Weighted Anderson clusters for the spin-½ Heisenberg diamond chain with bonds between its nodes

Each cell n ∈ ℤ has spins aₙ, bₙ and cₙ of length ½ (ħ = 1), and

H = Σₙ [aₙ·bₙ + aₙ·cₙ + bₙ·aₙ₊₁ + cₙ·aₙ₊₁ + bₙ·cₙ + aₙ·aₙ₊₁].

Bound the ground-state energy per cell, e, by sharing each coupling among its copies in a finite cluster, equally and then optimally.

Gaps come from the printed, rounded bounds.

If the translates of K add up to H, then e is at least K's lowest level. All bounds are verified and rounded outwards. On the consecutive sites a₁, b₁, c₁, a₂, b₂ (written a₁…b₂), equal shares give

K = (1/2) (a₁·b₁ + a₂·b₂) + a₁·c₁ + b₁·a₂ + c₁·a₂ + b₁·c₁ + a₁·a₂.

The sectors of K begin at −(5 + √3)/4 ≈ −1.68301 for total spin ½ (5 multiplets), −0.718 for 3/2 (4) and 1.5 for 5/2 (1). So e ≥ −1.684.

The lowest multiplet has ⟨a₁·b₁⟩ = 0.25 and ⟨a₂·b₂⟩ = −0.25. To first order, moving part of a positive coupling to a copy with a higher mean raises the level. Optimizing and rounding gives

K = a₁·b₁ + a₁·c₁ + b₁·a₂ + c₁·a₂ + b₁·c₁ + a₁·a₂.

The sectors of K begin at −1.5 for total spin ½, −0.5 for 3/2 and 1.5 for 5/2. So e ≥ −1.5. These shares leave b₂ out altogether.

Matrix-product states of bond dimension χ give e ≤ −1.12499 (χ = 2), −1.177 (χ = 4), −1.191 (χ = 8), −1.192 (χ = 16) and −1.193 (χ = 32 to 48). For 13 of the 28 clusters tried, picked by their results, the table has the lower bound with equal shares, that level's total spin, and the bound with optimized shares. A gap is the distance to −1.193 as a fraction of |e| ≈ 1.193.

cluster | spins | states | equal shares | total spin | gap | optimized | gap | time
a₁…a₂ | 4 | 16 | −1.5 | degenerate | 26% | −1.5 | 26% | 0.01 s
a₁…b₂ | 5 | 32 | −1.684 | ½ | 41% | −1.5 | 26% | 0.02 s
a₁…c₂ | 6 | 64 | −1.5 | degenerate | 26% | −1.5 | 26% | 0.02 s
a₁…a₃ | 7 | 128 | −1.25 | degenerate | 4.8% | −1.25 | 4.8% | 0.03 s
a₁…b₃ | 8 | 256 | −1.5 | 0 | 26% | −1.25 | 4.8% | 0.2 s
a₁…c₃ | 9 | 512 | −1.332 | degenerate | 12% | −1.25 | 4.8% | 0.05 s
a₁…a₄ | 10 | 1024 | −1.289 | degenerate | 8.0% | −1.25001 | 4.8% | 0.3 s
b₁…c₄ | 11 | 2048 | −1.273 | degenerate | 6.7% | −1.25001 | 4.8% | 0.1 s
a₁…c₄ | 12 | 4096 | −1.298 | degenerate | 8.8% | −1.25001 | 4.8% | 0.3 s
b₁…a₅ | 12 | 4096 | −1.298 | degenerate | 8.8% | −1.25001 | 4.8% | 0.3 s
c₁…b₅ | 12 | 4096 | −1.539 | 0 | 29% | −1.25001 | 4.8% | 4 s
a₁…a₅ | 13 | 8192 | −1.232 | degenerate | 3.3% | −1.218 | 2.1% | 2 s
a₁…b₅ | 14 | 16384 | −1.369 | 0 | 15% | −1.218 | 2.1% | 16 s

So −1.218 ≤ e ≤ −1.193. The lower bound comes from the row a₁…a₅, whose shares are listed below.

On a₁…a₅, the rounded shares below, listed from left to right, prove e ≥ −1.218. At the optimum, some state of the lowest level gives all copies of a term one mean. The means are uncertified.

term | copies' means at equal shares (averaged over several lowest states) | new shares | common mean at the optimum | trial state
aₙ·bₙ | −0.23, 0.00, 0.00, −0.18 | 0.11, 0.29, 0.33, 0.27 | 0.000 | 0.000
aₙ·cₙ | −0.13, 0.00, 0.00, −0.10 | 0.11, 0.29, 0.33, 0.27 | 0.000 | 0.000
bₙ·aₙ₊₁ | −0.10, 0.00, 0.00, −0.12 | 0.23, 0.34, 0.32, 0.11 | 0.000 | 0.000
cₙ·aₙ₊₁ | −0.18, 0.00, 0.00, −0.23 | 0.23, 0.34, 0.32, 0.11 | 0.000 | 0.000
bₙ·cₙ | −0.39, −0.75, −0.75, −0.39 | 0.17, 0.3, 0.32, 0.21 | −0.750 | −0.750
aₙ·aₙ₊₁ | −0.30, −0.38, −0.38, −0.30 | 0.17, 0.33, 0.33, 0.17 | −0.467 | −0.443

Periodic rings have the uncertified energies per cell −1.1667 for 3 cells (above [−1.218, −1.193]), −1.2500 for 4 (below) and −1.1765 for 5 (above).

With coupling J on aₙ·aₙ₊₁, the cluster a₁…b₂ has these rounded best shares. The upper bounds use χ ≤ 16.

J | equal-share bound | shares of aₙ·bₙ | e ≥ | e ≤
0.25 | −1.581 | 0.6, 0.4 | −1.573 | −1.221
0.5 | −1.567 | 0.7, 0.3 | −1.537 | −1.198
1.5 | −1.972 | 1, 0 | −1.875 | −1.414
2 | −2.315 | 1, 0 | −2.25 | −1.635